Raising a lower bound a few operators at a time: two Si–H σ bonds of silirane with its Si–H9 bond stretched to 2.00 Å

Silirane (C₂H₆Si, SMILES C1C[SiH2]1, with its heavy atoms numbered from the left), with its Si–H9 bond stretched from 1.45 to 2.00 Å. Bond lengths in Å: Si–H8 1.45. We keep 4 electrons in 4 localized RHF/cc-pVDZ orbitals, and freeze the other 28. Filled in the mean field: 1 = σ(Si–H8), 2 = σ(Si–H9). Empty: 3 = σ*(Si–H9), 4 = σ*(Si–H8).

Let a_p and b_p remove an up and a down electron from orbital p, and E_pq = a_p†a_q + b_p†b_q. Then H = Σ h_pq E_pq + ½ Σ (pq|rs) (E_pq E_rs − δ_qr E_ps) is defined by these rounded integrals, with h_pq = h_qp and (pq|rs) = (qp|rs) = (rs|pq). Any others are set to zero. That can drop small repulsion integrals, apart from their mean field, which we add to h. With that and the rounding, this H is only a model of the active space. Energies are in millihartree.
h11 = −1653, h22 = −1407, h33 = −1076, h44 = −968, h12 = −62, h13 = −30, h14 = 12, h23 = −45, h24 = −49, h34 = −107
(11|11) = 590, (11|22) = 240, (11|33) = 272, (11|44) = 505, (22|22) = 485, (22|33) = 441, (22|44) = 260, (33|33) = 437, (33|44) = 286, (44|44) = 477
(12|12) = 6, (13|13) = 16, (14|14) = 114, (23|23) = 122, (24|24) = 15, (34|34) = 18
(11|12) = −3, (11|13) = −23, (11|14) = −75, (11|23) = 56, (11|24) = 39, (11|34) = 18, (22|12) = 8, (22|13) = 32, (22|14) = 33, (22|23) = −58, (22|24) = −13, (22|34) = 12, (33|12) = 7, (33|13) = 24, (33|14) = 37, (33|23) = −46, (33|24) = −8, (33|34) = 6, (44|13) = −15, (44|14) = −65, (44|23) = 57, (44|24) = 28, (44|34) = 11
(12|13) = 7, (12|14) = 15, (12|23) = 13, (12|24) = 4, (12|34) = 4, (13|14) = 14, (13|23) = −3, (13|24) = 2, (13|34) = 10, (14|23) = 11, (14|24) = −8, (14|34) = −8, (23|24) = 11, (23|34) = −6, (24|34) = 12

E₀ is the lowest energy of this finite-basis H for 4 electrons with total spin 0. ⟨H⟩ is linear in the moments γ_pq = ⟨E_pq⟩ and Γ(pq|rs) = ⟨E_pq E_rs⟩ − δ_qr γ_ps, the spin-free one- and two-electron reduced density matrices (RDMs). As H is real, we can take the state to be real, with γ_pq = γ_qp and Γ(pq|rs) = Γ(rs|pq) = Γ(qp|sr). Minimizing ⟨H⟩ over all values of the moments that meet a chosen set of necessary conditions is a semidefinite program, and gives a lower bound (the variational 2-RDM method, or bootstrap).

Our operators are the excitations E_pq, the triplet excitations M_pq = √6 b_p†a_q, the singlet pairs S_pq = b_q a_p + b_p a_q, the triplet pairs T_pq = √6 a_q a_p, the hole pairs S† and T†, and c_p = √2 a_p and c†. The square roots only clear fractions. Averaging a state over all directions of its spin leaves γ and Γ unchanged, so we always do so, for trial states too. Then γ and Γ determine the averages of our operators' products. Normal ordering gives
⟨E_pq†E_rs⟩ = δ_pr γ_qs + Γ(qp|rs)
⟨M_pq†M_rs⟩ = 3δ_pr γ_qs − Γ(qp|rs) − 2Γ(qs|rp)
⟨S_pq†S_rs⟩ = Γ(pr|qs) + Γ(ps|qr)
For holes, add 2δ_pq w_rs + 2δ_rs w_pq − δ_ps w_rq − δ_rq w_ps to each Γ(pq|rs), where w = δ − γ.

The N-representability conditions that we impose are:
- Sum rules, two for the number of electrons and one for the total spin: Σ γ_pp = 4, Σ_r Γ(pq|rr) = 3γ_pq and Σ_r Γ(pr|rq) = 0.
- Box bounds: 0 ≤ γ_pp ≤ 2, 0 ≤ Γ(pp|qq) ≤ 4, and any other γ is within ±1 and Γ within ±2.
- ⟨A†A⟩ ≥ 0 for each single operator A above.
- The square O†O has ⟨O†O⟩ ≥ 0 for every real combination O of the operators in a chosen basis, so that their moment matrix ⟨A†B⟩ is positive semidefinite. It has a block for each type of operator, and the constant 1 counts as type E. Complete blocks give the P (S, T), Q (S†, T†) and G (E, M) conditions.

This H is small enough to diagonalize, so we do that first. To make a trial state, we take the main kets of the exact lowest state, and optimize and round their amplitudes. This trial state, which we don't normalize, gives an upper bound. In its kets, pq creates the singlet pair a_p†b_q† + a_q†b_p†, and pp creates a_p†b_p†.
ψ = 200|11 22⟩ − 34|11 33⟩ − 18|22 44⟩ − 4|11 34⟩ − 3|22 34⟩ + 3|33 44⟩ − 2|11 44⟩ − 2|12 33⟩ − 2|12 44⟩ − 2|22 33⟩ − |14 23⟩
Its energy is U ≈ −4129.363, and its correlation energy, counted from its first ket, is 32. The orbitals hold 1.98, 1.94, 0.06 and 0.02 electrons. By the gap we mean U minus the lower bound, and by a gain or loss a rise or fall of the lower bound. We also solve with complete blocks beforehand, and use that bound and E₀ to judge our progress and decide when to stop.

We start with the operators that act only within orbitals {2, 3}:
Block E: 1, E22, E23, E32, E33
Block M: M22, M23, M32, M33
Block S: S22, S23, S33
Block S†: S22†, S23†, S33†
Block T: T23
Block T†: T23†
Block c: c2, c3
Block c†: c2†, c3†
The bound is then −7319.

At each step we look for single operators or small groups that would rule out the current minimizer, and shortlist them, mainly by cheap estimates that use ψ. We try each candidate by solving again, and keep the one that raises the bound most per operator. Those that we show or work through are picked afterwards: the winner, and a sample that favours large gains and violations. Choices are made before rounding, and ties or very near ties are broken arbitrarily. Gains, losses and computed bounds follow from the rounded gaps, so a very small gain or loss shows as zero. Moments, matrix entries, weights and other diagnostics are each rounded from unrounded values, so they can disagree in the last digits, or show as zero when small. Numbers are computed in floating point unless they are called proved. Proved bounds are rounded outwards, and the windows between them come from the printed numbers, as do percentages. By the minimizer we mean the optimal moments, taken near their analytic centre if they aren't unique.

The dual solution is a certificate: it writes ⟨H⟩ as the bound plus nonnegative terms, such as weighted squares. A term's slack is its value in ψ, so the slacks add up to the gap and show where the bound, or ψ, falls short. In a tight certificate, an operator's square can therefore have a large weight only if the operator nearly annihilates ψ. A certificate's split into squares isn't unique, so squares that we quote in different places can come from different splits. In tables, O combines the new operators, and perhaps some already in the basis, so that its square has a negative average at the minimizer.

Step 1. The gap is 3190. We try 48 candidates, and show 9.
Slack in each block or other part of the certificate, leaving out any that rounds to zero: box bounds 3179, single operators 10, S† 1.
The off-diagonal moments that lower the minimizer's energy most, relative to ψ, are Γ(11|14) = 2 (0.00 in ψ; coefficient −150 in ⟨H⟩, counting every term with this moment), Γ(14|44) = 2 (0.00 in ψ; coefficient −130 in ⟨H⟩) and Γ(23|44) = −2 (0.00 in ψ; coefficient 114 in ⟨H⟩).
add | O | ⟨O†O⟩ | in ψ | gain
E14 | E14 + E23 | −3.9 | 0.08 | 920
E14, E34 | E33 − E34 + 0.9 E14 | −13 | 0.1 | 1313
E41 | E23 + E33 + E41 | −5.8 | 2.1 | 853
E44 | E23 + E44 | −3.9 | 0.09 | 4
M14 | M14 − M22 | −12 | 0.1 | 888
S14, S34 | S14 + S23 − S34 | −24 | <0.1 | 512
S14† | S14† + S23† | −8.0 | <0.01 | 72
S24† | S22† − S24† | −7.8 | 0.17 | 212
S34† | S23† − 0.8 S34† | −5.2 | 1.2 | 145
We keep E14, which moves an electron from σ*(Si–H8) to σ(Si–H8). Since E14 puts an electron into the nearly full σ(Si–H8), it nearly annihilates ψ, and its square averages to only 0.017 there. The new certificate has E14 in the square of E14 + 0.31 E33 + 0.03 E23 − 0.6 + …, with weight 369, and its cross terms with E14 supply all of the coefficient 22 of Γ(14|32) in ⟨H⟩.

Step 2. The gap is 2270. We try 46 candidates, and show 12.
(a) The minimizer has Γ(12|22) = −2 (0.00 in ψ; coefficient 16 in ⟨H⟩), γ12 = 1 (0.01 in ψ; coefficient −124 in ⟨H⟩), γ11 = 2.00, γ22 = 1.95, Γ(11|22) = 3.90, Γ(12|21) = −1.95 and Γ(22|22) = 1.95. For O = M21 − M22,
⟨O†O⟩ = [3γ11 − 2Γ(11|22) − Γ(12|21)] + [3γ22 − 3Γ(22|22)] − 2[3γ12 − 3Γ(12|22)] = 0.15 + 0.00 − 18.00 = −17.85, against 0.2 in ψ.
Adding M21 would constrain Γ(13|22), γ12, Γ(12|32), Γ(12|23) and 2 more, whose box-bound terms have slack 88 + 82 + 52 + 51 + 35 = 308. It gains 364.
(b) The minimizer has Γ(22|24) = 2 (0.00 in ψ; coefficient −26 in ⟨H⟩), γ24 = 0, γ44 = 0.00, Γ(22|44) = 0.00 and Γ(24|42) = 0.00. For O = M22 + M24,
⟨O†O⟩ = [3γ22 − 3Γ(22|22)] + [3γ44 − 2Γ(22|44) − Γ(24|42)] + 2[3γ24 − 3Γ(22|24)] = 0.00 + 0.00 − 12.00 = −12.00, against less than 0.1 in ψ.
Adding M24 would constrain γ34, Γ(22|24), Γ(24|33), Γ(23|24) and 2 more, whose box-bound terms have slack 141 + 123 + 97 + 43 + 54 = 458. It gains 255.
(c) The minimizer has Γ(13|32) = −2 (0.00 in ψ; coefficient −6 in ⟨H⟩), γ33 = 0.05, Γ(13|31) = −0.05 and Γ(23|32) = 0. For O = E13 + E23,
⟨O†O⟩ = [γ33 + Γ(13|31)] + [γ33 + Γ(23|32)] + 2Γ(13|32) = 0.00 + 0.05 − 4.00 = −3.95, against 0.05 in ψ.
Adding E13 would constrain γ34, Γ(13|22), Γ(13|33), Γ(13|41) and 2 more, whose box-bound terms have slack 141 + 88 + 55 + 37 + 21 = 342. It gains 436.
Gains from other candidates: E24 and E42 → 483; E31 → 385; E34 → 393; E42 → 378; M13 and M14 → 399; M13 and M24 → 552; S11 → 65; S12† → 234; S34† → 145.
We keep E13, which moves an electron from σ*(Si–H9) to σ(Si–H8). Since E13 puts an electron into the nearly full σ(Si–H8), it nearly annihilates ψ, and its square averages to only 0.0013 there. The new certificate has E13 in the square of E13 + 0.2 E22 − 0.013 E32 − 0.31 + …, with weight 239, and its cross terms with E13 supply all of the coefficient −6 of Γ(13|23) in ⟨H⟩.

Step 3. The gap is 1834. We try 49 candidates, and show 11.
(a) The minimizer has Γ(13|42) = −2 (0.00 in ψ; coefficient 4 in ⟨H⟩), γ33 = 0.06, γ44 = 0.00, Γ(13|31) = −0.05 and Γ(24|42) = 0.00. For O = E13 + E24,
⟨O†O⟩ = [γ33 + Γ(13|31)] + [γ44 + Γ(24|42)] + 2Γ(13|42) = 0.01 + 0.00 − 4.00 = −3.99, against less than 0.01 in ψ.
Adding E24 would constrain γ34, Γ(22|24), Γ(24|33), Γ(23|42) and 2 more, whose box-bound terms have slack 170 + 123 + 97 + 48 + 51 = 489. It gains 417.
(b) The minimizer has Γ(23|34) = 2 (0.00 in ψ; coefficient −12 in ⟨H⟩), Γ(24|33) = 2 (0.00 in ψ; coefficient −16 in ⟨H⟩), Γ(22|33) = 0.00, Γ(23|32) = 0.00, Γ(33|44) = 0.00 and Γ(34|43) = 0.00. For O = S23 − S34,
⟨O†O⟩ = [Γ(22|33) + Γ(23|32)] + [Γ(33|44) + Γ(34|43)] − 2[Γ(23|34) + Γ(24|33)] = 0.00 + 0.00 − 8.00 = −8.00, against less than 0.01 in ψ.
Adding S34 would constrain Γ(24|33), Γ(23|24), Γ(23|34) and Γ(33|34), whose box-bound terms have slack 97 + 43 + 29 + 20 = 189. It gains 246.
Gains from other candidates: E12 → 366; E21 → 338; E42 → 391; M13 and M14 → 199; M21 → 175; M24 → 264; S34† → 145; S44† → 83; T24 → 48.
We keep E24, which moves an electron from σ*(Si–H8) to σ(Si–H9). The new certificate has E24 in the square of E24 − 0.3 E33 + 0.08 E32 + 0.66 + …, with weight 142, and its cross terms with E24 supply all of the coefficient 22 of Γ(23|24) in ⟨H⟩.

Step 4. The gap is 1417. We try 51 candidates, and show 9.
Terms with most slack, taking at most one from each block: 114(2 + Γ(14|14)) has 208; 184(1 − γ34) has 182; 42(2 + Γ(12|23)) has 84.
Off the diagonal, the energy is lowered most by Γ(11|14) = 2 (0.00 in ψ; coefficient −150 in ⟨H⟩), Γ(23|44) = −2.00 (0.00 in ψ; coefficient 114 in ⟨H⟩) and γ34 = 1 (0.01 in ψ; coefficient −214 in ⟨H⟩).
The minimizer has Γ(33|34) = 2 (0.01 in ψ; coefficient 12 in ⟨H⟩), Γ(34|34) = −2 (0.01 in ψ; coefficient 18 in ⟨H⟩), γ33 = 0.05, γ34 = 1, γ44 = 0.01, Γ(33|33) = 0.05 and Γ(34|43) = −0.01. For O = E33 − E34 − 0.8 E43,
⟨O†O⟩ = [γ33 + Γ(33|33)] + [γ44 + Γ(34|43)] + 0.64[γ33 + Γ(34|43)] − 2[γ34 + Γ(33|34)] − 1.6Γ(33|34) + 1.6Γ(34|34) = 0.10 + 0.00 + 0.03 − 6.00 − 3.20 − 3.20 = −12.27, against 0.1 in ψ.
Adding E34 and E43 would constrain γ34, Γ(24|34), Γ(13|43), Γ(34|34) and 6 more, whose box-bound terms have slack 182 + 48 + 40 + 36 + 132 = 438. They gain 451, and separately they gain 282 and 282.
Other candidates:
add | O | ⟨O†O⟩ | in ψ | gain
E12 | E12 + E14 | −4.2 | 0.03 | 400
M12 | M12 − M22 | −12 | 0.1 | 151
S12 | S23 + 0.7 S12 | −2.2 | 0.94 | 95
S34 | S33 − S34 | −7.9 | 0.09 | 22
S44 | S23 + S44 | −8.0 | 0.03 | 113
S12† | S12† + S22† | −12 | 0.1 | 152
T12 | T23 + 0.3 T12 | −0.53 | 0.52 | 25
c4 | c3 − c4 | −1.9 | 0.06 | 180
We keep E12, which moves an electron from σ(Si–H9) to σ(Si–H8).

Step 5. The gap is 1017. We try 49 candidates, and show 12.
Slack by part: box bounds 991, single operators 3, E 22, S† 1.
Terms with most slack: 114(2 + Γ(14|14)) has 208; 184(1 − γ34) has 182; 30(2 + Γ(12|14)) has 60.
(a) The minimizer has Γ(24|34) = −2 (0.00 in ψ; coefficient 24 in ⟨H⟩), Γ(12|13) = −2 (0.00 in ψ; coefficient 14 in ⟨H⟩), Γ(14|14) = −2 (−0.18 in ψ; coefficient 114 in ⟨H⟩), Γ(11|11) = 1.94, Γ(22|33) = 0.05, Γ(23|32) = −0.03 and Γ(44|44) = 0.00. For O = S23 + S44 + 0.7 S11,
⟨O†O⟩ = [Γ(22|33) + Γ(23|32)] + 2Γ(44|44) + 0.98Γ(11|11) + 4Γ(24|34) + 2.8Γ(12|13) + 2.8Γ(14|14) = 0.02 + 0.00 + 1.90 − 8.00 − 5.60 − 5.60 = −17.28, against 1.5 in ψ.
Adding S11 and S44 would constrain Γ(14|14), Γ(24|34), Γ(34|34), Γ(13|13) and 3 more, whose box-bound terms have slack 208 + 48 + 36 + 32 + 70 = 394. They gain 382, and separately they gain 63 and 113.
(b) The minimizer has Γ(12|14) = −2 (0.00 in ψ; coefficient 30 in ⟨H⟩) and Γ(13|14) = −2 (−0.03 in ψ; coefficient 28 in ⟨H⟩). For A = E12, B = E13 and C = E41,
⟨A†A⟩ = γ22 + Γ(12|21) = 0.04
⟨A†B⟩ = γ23 + Γ(12|31) = −0.04, ⟨B†B⟩ = γ33 + Γ(13|31) = 0.05
⟨A†C⟩ = Γ(12|14) = −2, ⟨B†C⟩ = Γ(13|14) = −2, ⟨C†C⟩ = γ11 + Γ(14|41) = 1.97
So O = A + B + C has ⟨O†O⟩ = −6.0, against 1.9 in ψ.
Adding E41 would constrain Γ(14|14), Γ(12|14), Γ(13|14) and Γ(14|24), whose box-bound terms have slack 208 + 60 + 55 + 32 = 355. It gains 348.
Gains from other candidates: E21 → 136; E43 → 302; M11 → 4; M14 → 48; M24 → 21; M43 → 61; M44 → 4; S11† and S44† → 361; T24 → 36; c4 → 178.
We keep E41, which moves an electron from σ(Si–H8) to σ*(Si–H8).

Step 6. The gap is 669. We try 50 candidates.
Off the diagonal, the energy is lowered most by Γ(11|14) = 2 (0.00 in ψ; coefficient −150 in ⟨H⟩), Γ(23|44) = −2 (0.00 in ψ; coefficient 114 in ⟨H⟩) and γ34 = 1 (0.01 in ψ; coefficient −214 in ⟨H⟩).
As a check, we then solve for each operator not yet in block E, with these gains: E11 → 69; E21 → 79; E31 → 75; E34 → 290; E42 → 63; E43 → 305; E44 → 69.
And for each not yet in block M: M11 → 4; M12 → 12; M13 → 5; M14 → 46; M21 → 10; M24 → 20; M31 → 3; M34 → 44; M41 → 30; M42 → 21; M43 → 62; M44 → 4.
And for each not yet in block S: S11 → 64; S12 → 4; S13 → 0; S14 → 56; S24 → 36; S34 → 40; S44 → 110.
And for each not yet in block S†: S11† → 71; S12† → 12; S13† → 11; S14† → 53; S24† → 23; S34† → 20; S44† → 82.
And for each not yet in block T: T12 → 0; T13 → 0; T14 → 16; T24 → 35; T34 → 20.
And for each not yet in block T†: T12† → 5; T13† → 7; T14† → 16; T24† → 0; T34† → 16.
And for each not yet in block c: c1 → 0; c4 → 172.
The best of these is also the best of our candidates. We keep E43, which moves an electron from σ*(Si–H9) to σ*(Si–H8).

Step 7. The gap is 364. We try 44 candidates, and show 9.
Terms with most slack: the square of E43 + 0.36 E12 − 0.16 E13 − 0.63 + … with weight 143 has 85; 20(2 + Γ(13|43)) has 40; 20(2 + Γ(14|44)) has 40.
(a) The minimizer has Γ(12|13) = −2 (0.00 in ψ; coefficient 14 in ⟨H⟩). For A = S11† and B = S23†,
⟨A†A⟩ = 4 − 4γ11 + 2Γ(11|11) = 0
⟨A†B⟩ = 2Γ(12|13) = −4, ⟨B†B⟩ = 2 − γ22 − γ33 + Γ(22|33) + Γ(23|32) = 0.00
So O = A + B has ⟨O†O⟩ = −8.0, against 0.04 in ψ.
Adding S11† would constrain Γ(13|13), Γ(12|13) and Γ(12|12), whose box-bound terms have slack 32 + 28 + 12 = 72. It gains 71.
(b) The minimizer has Γ(34|34) = −2 (0.01 in ψ; coefficient 18 in ⟨H⟩), Γ(13|43) = −2 (0.00 in ψ; coefficient 20 in ⟨H⟩), γ33 = 0.27, γ44 = 0.06, Γ(13|31) = −0.12, Γ(13|34) = −0.18 and Γ(34|43) = 0.06. For O = E34 + 0.7 E13 + 0.7 E43,
⟨O†O⟩ = [γ44 + Γ(34|43)] + 0.49[γ33 + Γ(13|31)] + 0.49[γ33 + Γ(34|43)] + 1.4Γ(13|43) + 1.4Γ(34|34) + 0.98Γ(13|34) = 0.12 + 0.07 + 0.16 − 2.80 − 2.80 − 0.18 = −5.43, against 0.06 in ψ.
Adding E34 would constrain Γ(13|43), Γ(34|34) and Γ(12|43), whose box-bound terms have slack 40 + 36 + 16 = 92. It gains 158.
Gains from other candidates: M13 and M34 → 85; M14 → 16; M44 → 3; S44 → 66; T14 → 15; T24 → 69; T13† → 11.
We keep E34, which moves an electron from σ*(Si–H8) to σ*(Si–H9). The new certificate has E34 in the square of E34 − 0.74 E33 + 0.11 E13 + 1.27 + …, with weight 95, and its cross terms with E34 supply all of the coefficient 20 of Γ(13|43) in ⟨H⟩.

Step 8. The gap is 206.4. We try 44 candidates, and show 13.
Terms with most slack: 20(2 + Γ(14|44)) has 40; 16(2 + Γ(13|13)) has 32; the square of E12 + 0.34 E43 + 0.31 E34 − 0.86 + … with weight 89 has 30.
(a) The minimizer has Γ(12|13) = −2 (0.00 in ψ; coefficient 14 in ⟨H⟩), Γ(11|11) = 1.78, Γ(22|33) = 0.13 and Γ(23|32) = −0.07. For O = S23 + 0.7 S11,
⟨O†O⟩ = [Γ(22|33) + Γ(23|32)] + 0.98Γ(11|11) + 2.8Γ(12|13) = 0.06 + 1.74 − 5.60 = −3.80, against 1.9 in ψ.
Adding S11 would constrain Γ(13|13), Γ(12|13) and Γ(12|12), whose box-bound terms have slack 32 + 28 + 12 = 72. It gains 61.9.
(b) The minimizer has γ11 = 1.89, γ22 = 1.89 and γ33 = 0.15. For O = S11† + S23†,
⟨O†O⟩ = [4 − 4γ11 + 2Γ(11|11)] + [2 − γ22 − γ33 + Γ(22|33) + Γ(23|32)] + 4Γ(12|13) = 0.00 + 0.02 − 8.00 = −7.98, against 0.04 in ψ.
Adding S11† would constrain Γ(13|13), Γ(12|13) and Γ(12|12), whose box-bound terms have slack 32 + 28 + 12 = 72. It gains 71.0.
(c) The minimizer has Γ(11|14) = 2.00 (0.00 in ψ; coefficient −150 in ⟨H⟩) and Γ(11|23) = 1.94 (0.00 in ψ; coefficient 112 in ⟨H⟩). For A = E11, B = E14, C = E23 and D = E22,
⟨A†A⟩ = γ11 + Γ(11|11) = 3.67
⟨A†B⟩ = γ14 + Γ(11|14) = 1.97, ⟨B†B⟩ = γ44 + Γ(14|41) = 0.08
⟨A†C⟩ = Γ(11|23) = 1.94, ⟨B†C⟩ = Γ(14|32) = 0.00, ⟨C†C⟩ = γ33 + Γ(23|32) = 0.08
⟨A†D⟩ = Γ(11|22) = 3.64, ⟨B†D⟩ = Γ(14|22) = −0.05, ⟨C†D⟩ = γ23 + Γ(22|23) = −0.04, ⟨D†D⟩ = γ22 + Γ(22|22) = 3.73
So O = A − 0.9B − 0.9C − 0.6D has ⟨O†O⟩ = −6.4, against 0.81 in ψ.
Adding E11 gains 75.4.
Gains from other candidates: E21 → 69.6; E31 → 73.4; E42 → 39.5; M13 → 8.3; M13 and M21 → 51.7; M14 → 11.2; M41 → 7.3; M44 → 3.6; S12† → 21.6; T14 and T24 → 19.7.
We keep E11, which counts the electrons in σ(Si–H8).

Step 9. The gap is 131.0. We try 40 candidates, and show 9.
(a) The minimizer has Γ(12|13) = −2 (0.00 in ψ; coefficient 14 in ⟨H⟩), Γ(13|13) = −2 (−0.02 in ψ; coefficient 16 in ⟨H⟩), Γ(11|11) = 1.91, Γ(22|33) = 0.01, Γ(23|32) = −0.01, Γ(23|33) = 0.00 and Γ(33|33) = 0.07. For O = S11 + S23 + S33,
⟨O†O⟩ = 2Γ(11|11) + [Γ(22|33) + Γ(23|32)] + 2Γ(33|33) + 4Γ(12|13) + 4Γ(13|13) + 4Γ(23|33) = 3.82 + 0.00 + 0.14 − 8.00 − 8.00 + 0.00 = −12.04, against 4.0 in ψ.
Adding S11 would constrain Γ(13|13), Γ(12|13) and Γ(12|12), whose box-bound terms have slack 32 + 28 + 12 = 72. It gains 65.2.
(b) The minimizer has Γ(13|24) = −2 (0.01 in ψ; coefficient 4 in ⟨H⟩), γ11 = 1.95, γ33 = 0.07, γ44 = 0.04, Γ(13|31) = −0.03, Γ(13|42) = −0.02 and Γ(24|42) = −0.01. For O = E13 + E24 + E31,
⟨O†O⟩ = [γ33 + Γ(13|31)] + [γ44 + Γ(24|42)] + [γ11 + Γ(13|31)] + 2Γ(13|42) + 2Γ(13|13) + 2Γ(13|24) = 0.04 + 0.03 + 1.92 − 0.04 − 4.00 − 4.00 = −6.05, against 1.9 in ψ.
Adding E31 would constrain Γ(13|13), Γ(12|13) and Γ(13|24), whose box-bound terms have slack 32 + 28 + 8 = 68. It gains 68.6.
(c) The minimizer has γ22 = 1.93. For O = S11† + S23†,
⟨O†O⟩ = [4 − 4γ11 + 2Γ(11|11)] + [2 − γ22 − γ33 + Γ(22|33) + Γ(23|32)] + 4Γ(12|13) = 0.02 + 0.00 − 8.00 = −7.98, against 0.04 in ψ.
Adding S11† would constrain Γ(13|13), Γ(12|13) and Γ(12|12), whose box-bound terms have slack 32 + 28 + 12 = 72. It gains 71.1.
Gains from other candidates: E21 → 42.2; E21, E31 and E42 → 114.8; M12 and M21 → 13.9; M13, M21 and M31 → 57.0; S44† → 29.3; T12† and T34† → 5.1.
We keep S11†, which puts a singlet pair into σ(Si–H8).

Steps 10 to 26, showing only what we keep:
step | gap | add | O | ⟨O†O⟩ | in ψ | gain
10 | 59.9 | E42 | E24 + 0.6 E42 | −1.7 | 0.67 | 39.6
11 | 20.30 | S44† | S11† + 0.2 S44† | −0.15 | 0.050 | 9.11
12 | 11.19 | E21 | E14 + 0.9 E21 | −0.18 | 0.064 | 2.98
13 | 8.21 | S34† | S11† + 0.2 S34† + 0.1 S44† | −0.083 | 0.056 | 3.25
14 | 4.96 | S24† | S22† − 0.9 S23† − 0.7 S24† + 0.2 S33† | −0.040 | 0.027 | 0.70
15 | 4.26 | M11 | M11 − 0.8 M33 | −0.016 | 0.0039 | 0.45
16 | 3.81 | E31 | E23 − 0.4 E24 + 0.17 E32 − 0.1 E31 | −0.0064 | 0.017 | 0.56
17 | 3.25 | S11, S34, S44 | S44 − 0.5 S34 + 0.1 S11 | −0.033 | 0.0022 | 1.02
18 | 2.234 | S12 | S44 − 0.7 S34 + 0.1 S11 − 0.07 S12 | −0.0066 | 0.0059 | 0.213
19 | 2.021 | S13† | S11† − 0.8 S13† + 0.1 S44† | −0.016 | 0.013 | 0.173
20 | 1.848 | M43 | M33 + 0.2 M43 | −0.0019 | 0.0026 | 0.163
21 | 1.685 | S12† | S23† + 0.9 S12† + 0.2 S11† | −0.011 | 0.0024 | 0.144
22 | 1.541 | S14 | S14 + 0.8 S33 + 0.13 S22 | −0.010 | 0.0023 | 0.166
23 | 1.375 | S14† | S14† + 0.8 S12† | −0.0088 | 0.0018 | 0.221
24 | 1.154 | M21 | M11 − M22 + 0.3 M21 | −0.0067 | 0.0089 | 0.178
25 | 0.976 | M14 | M23 + 0.6 M14 − 0.2 M32 | −0.023 | 0.024 | 0.091
26 | 0.885 | M34 | M33 − 0.5 M34 | −0.0055 | 0.0074 | 0.159

With 28 operators added, the bound is −4130.089 and the gap is 0.726. We stop here, because little is left to gain in this way.

If a square averages to −v at the minimizer, forcing it up to zero should raise the bound by about kv²/2, where k is its stiffness. A new operator often gains more than that, since it allows other squares too. One extra solve gives the stiffness of every square: 1/k = gᵀ(∇²Φ)⁻¹g, where g is the gradient of that average with respect to the independent moments, and Φ = −μ Σ log det is the interior-point solver's barrier, summed over the blocks and scalar inequalities, at the central path's point with μ = gap/200. These estimates can be a poor guide, so we leave them out at steps where box bounds account for much of the gap, and out of a step's table, or its set of worked examples, if that has an estimate far above the gap.

To judge what completing one block would gain, we can add up kv²/2 over the negative eigenvectors that it would have at the last minimizer:
block | lowest eigenvalue | Σ kv²/2 | gain
E | 0 | 0 | 0.000
M | −0.024 | 0.32 | 0.266
S | −0.00056 | 0.006 | 0.009
T | −0.010 | 0.041 | 0.073
T† | −0.010 | 0.041 | 0.073
Completing every block, which gives all of P, Q and G, would leave a gap of 0.436. Adding the T1 and T2 conditions as well, ⟨O†O + OO†⟩ ≥ 0 for every cubic O, would leave 0.155.

The sum-of-squares certificate for the conditions that we chose, rounded to rational numbers and verified in exact arithmetic, proves E₀ ≥ −4130.090. These are some of its main squares:
weight | operator | slack
287 | E14 + 0.09 E41 + 0.07 E33 − 0.1 + … | 0.07
222 | E33 + 0.98 E22 − 0.26 E34 − 2.02 + … | 0.16
96 | E23 + 0.17 E32 − 0.06 E34 + 0.05 E12 + … | 0.03
89 | S44 − 0.39 S14 + 0.1 S23 + 0.09 S11 + … | 0.04
50 | S33 − 0.71 S23 + 0.25 S14 + 0.17 S22 + … | 0.05
44 | S22† + 0.36 S14† + 0.18 S12† + 0.17 S13† + … | 0.03
To see why E14 and E41 go together, note that E14|22 44⟩ = E41|11 22⟩. These kets have amplitudes −18 and 200 in ψ, so they cancel in E14 + 0.09 E41. Its square averages to 0.00083 in ψ, against 0.017 for E14 alone.
The sum E22 + E33 counts the electrons in σ(Si–H9) and σ*(Si–H9) together, and that number fluctuates much less than its parts: its variance is 0.0024 in ψ, against 0.11 for E33 alone.
Note that E23|11 33⟩ = E32|11 22⟩. These kets have amplitudes −34 and 200 in ψ, so they cancel in E23 + 0.17 E32. Its square averages to 0.0012 in ψ, against 0.057 for E23 alone.

With the trial state, we have proved −4130.090 ≤ E₀ ≤ −4129.363, a window of 0.727, or 2.3% of ψ's correlation energy. Our earlier diagonalization gave E₀ ≈ −4129.518, so the lower bound is off by 0.572 and the upper by 0.155.